Ground-space overlaps and the gap of an isotropic spin-½ ladder with an exact ground state

On an infinite chain with the rung singlet |s⟩ and the rung triplets |+⟩, |0⟩, |−⟩, Ω has amplitudes ⋯A(s₁)A(s₂)⋯, where
A(s) = [[1,0], [0,1]]
A(+) = [[0,18], [0,0]]
A(0) = [[3,0], [0,−3]]
A(−) = [[0,0], [−1,0]]
In H = Σhᵢ, each h projects 2 adjacent sites on the kernel of their density matrix in Ω. Bound the bulk gap Δ.

All bounds are rounded outwards (lower ones down, upper ones up). Percentages come from the printed bounds.

The entries of A(s₁)A(s₂) give the 2-site states that occur in Ω:
(1,1): |ss⟩ + 3|s0⟩ − 18|+−⟩ + 3|0s⟩ + 9|00⟩
(1,2): 18|s+⟩ + 18|+s⟩ − 54|+0⟩ + 54|0+⟩
(2,1): −|s−⟩ + 3|0−⟩ − |−s⟩ − 3|−0⟩
(2,2): |ss⟩ − 3|s0⟩ − 3|0s⟩ + 9|00⟩ − 18|−+⟩
They span 4 of 16 dimensions. Products of length 1 span all 2×2 matrices and 2 sites have exactly 4 zero-energy states. So on any longer stretch those differ only by their end indices, and Ω is the infinite chain's only one.

Lower bounds. Let εₘ be the least nonzero level of m consecutive terms with open ends. Terms more than 1 apart commute, so their products are ≥ 0, and ‖h‖ ≤ 1. Squaring the block and adding its translates, as Knabe did, then gives Δ ≥ (mεₘ − 1)/(m − 1). Gosset and Mozgunov's weights j(m + 1 − j) on the terms give (35/32)(ε₅ − 1/7) at m = 5. A semidefinite program also finds a γ for which H² − γH splits into positive m-term pieces and positive distant products, so Δ ≥ γ.
m | largest matrix | εₘ ≥ | Knabe | Gosset–Mozgunov | unknowns in the program | γ | seconds
2 | 20 | 3/5 | 1/5 | 1/5 | 24 | 0.271 | 0.04
3 | 70 | 0.5433 | 0.314 | 0.337 | 425 | 0.417 | 0.3
4 | 252 | 0.5093 | 0.345 | 0.368 | 6312 | 0.44362 | 50
5 | 924 | 0.4927 | 0.365 | 0.382 | – | not run | 2

The transfer map E(X) = ΣA(s)XA(s)ᵀ is [[10,324], [1,10]] on X₁₁,X₂₂ and −8 on X₁₂ (likewise transposed). From (x + 8)³(x − 28) = 0 its top eigenvalue is λ = 28, with left eigenvector L = diag(1, 18) and right R = diag(18, 1). The next in modulus is −8, so the correlation length is 0.798.

Inner products of n-site ground states are entries of Eⁿ, here block by block:
E²: [[424,6480], [20,424]]; 64
They fix δ = ‖G_XY G_YZ − G_XYZ‖, where G projects on the zero-energy states of adjacent stretches X, Y, Z. Following Fannes, Nachtergaele and Werner, cover the chain by blocks XY of m terms, s = |X| = |Z| sites apart. Each is at least εₘ(1 − G), and those projectors add up to an operator with gap at least 1 − 2δ. Averaging over the s placements gives Δ ≥ (s/m)εₘ(1 − 2δ):
2+1+2 sites: δ ≤ 0.344, Δ ≥ (2/2)·3/5·0.312 ≥ 0.187
2+2+2 sites: δ ≤ 0.0922, Δ ≥ (2/3)·0.5433·0.8156 ≥ 0.295
3+2+3 sites: δ ≤ 0.0834, Δ ≥ (3/4)·0.5093·0.8332 ≥ 0.318
3+3+3 sites: δ ≤ 0.0239, Δ ≥ (3/5)·0.4927·0.9522 ≥ 0.281
Nachtergaele's martingale method instead sorts an excitation by the leftmost site Z at which it leaves the ground space. If YZ has n sites and m terms, X is infinite and δ√n < 1, then Δ ≥ εₘ(1 − δ√n)²/m:
∞+2+1 sites: δ ≤ 0.0916, δ√3 ≤ 0.159, Δ ≥ 3/5·0.841²/2 ≥ 0.212
∞+3+1 sites: δ ≤ 0.0266, δ√4 ≤ 0.054, Δ ≥ 0.5433·0.946²/3 ≥ 0.162
∞+4+1 sites: δ ≤ 0.00755, δ√5 ≤ 0.017, Δ ≥ 0.5093·0.983²/4 ≥ 0.123
∞+5+1 sites: δ ≤ 0.00216, δ√6 ≤ 0.006, Δ ≥ 0.4927·0.994²/5 ≥ 0.0973

One site has density matrix [[1,0,0,0], [0,9,0,0], [0,0,9,0], [0,0,0,9]]/28. A single mode Σₓe^(ikx)(Oₓ − ⟨O⟩)Ω is orthogonal to Ω, so Δ is at most its energy f/S, where f and S are the Fourier sums over all x of ⟨O₀†HOₓ⟩ and of the connected Cₓ = ⟨O₀†Oₓ⟩. Leaving out each O that repeats a bound:
O | ⟨O⟩ | C₀, C₁, C₂ | f | k | S | Δ ≤
Sᶻ | 0 | 9/14, −81/196, 81/686 | 0.410 − 0.410 cos k | π | 9/5 | 0.456
|s⟩⟨s| | 1/28 | 27/784, 0, 0 | 1161/17080 − (27/29890) cos k | 0 | 27/784 | 594/305
|s⟩⟨+| | 0 | 9/28, 9/784, −9/2744 | 0.612 + (81/2440) cos k | π/2 | 243/742 | 1.87
|+⟩⟨s| | 0 | 1/28, 9/784, −9/2744 | 0.04302 + 0.03587 cos k | 2π/3 | 43/1456 | 0.850
|+⟩⟨+| | 9/28 | 171/784, −81/784, 81/2744 | 0.205 − (45/392) cos k | π | 0.507 | 0.631
|+⟩⟨0| | 0 | 9/28, −81/784, 81/2744 | 46287/119560 − (16641/119560) cos k | π | 171/280 | 368/427
|+⟩⟨−| | 0 | 9/28, 0, 0 | 279/490 − (18/245) cos k | 0 | 9/28 | 54/35
|0⟩⟨0| | 9/28 | 171/784, 0, 0 | 0.387 − 0.0491 cos k | 0 | 171/784 | 1.55
Optimizing a plane wave of one tensor that replaces the A's on 1, 2, 3, 4 sites (12, 48, 192, 768 parameters, 4 s) gives Δ ≤ 1361/2989, 0.44458, 0.44444, 0.44443 at k = π.

So 0.44362 ≤ Δ ≤ 0.44443, a width of 0.18% of the upper bound. Overlapping blocks reach 72% of the upper bound, and the martingale method 48%.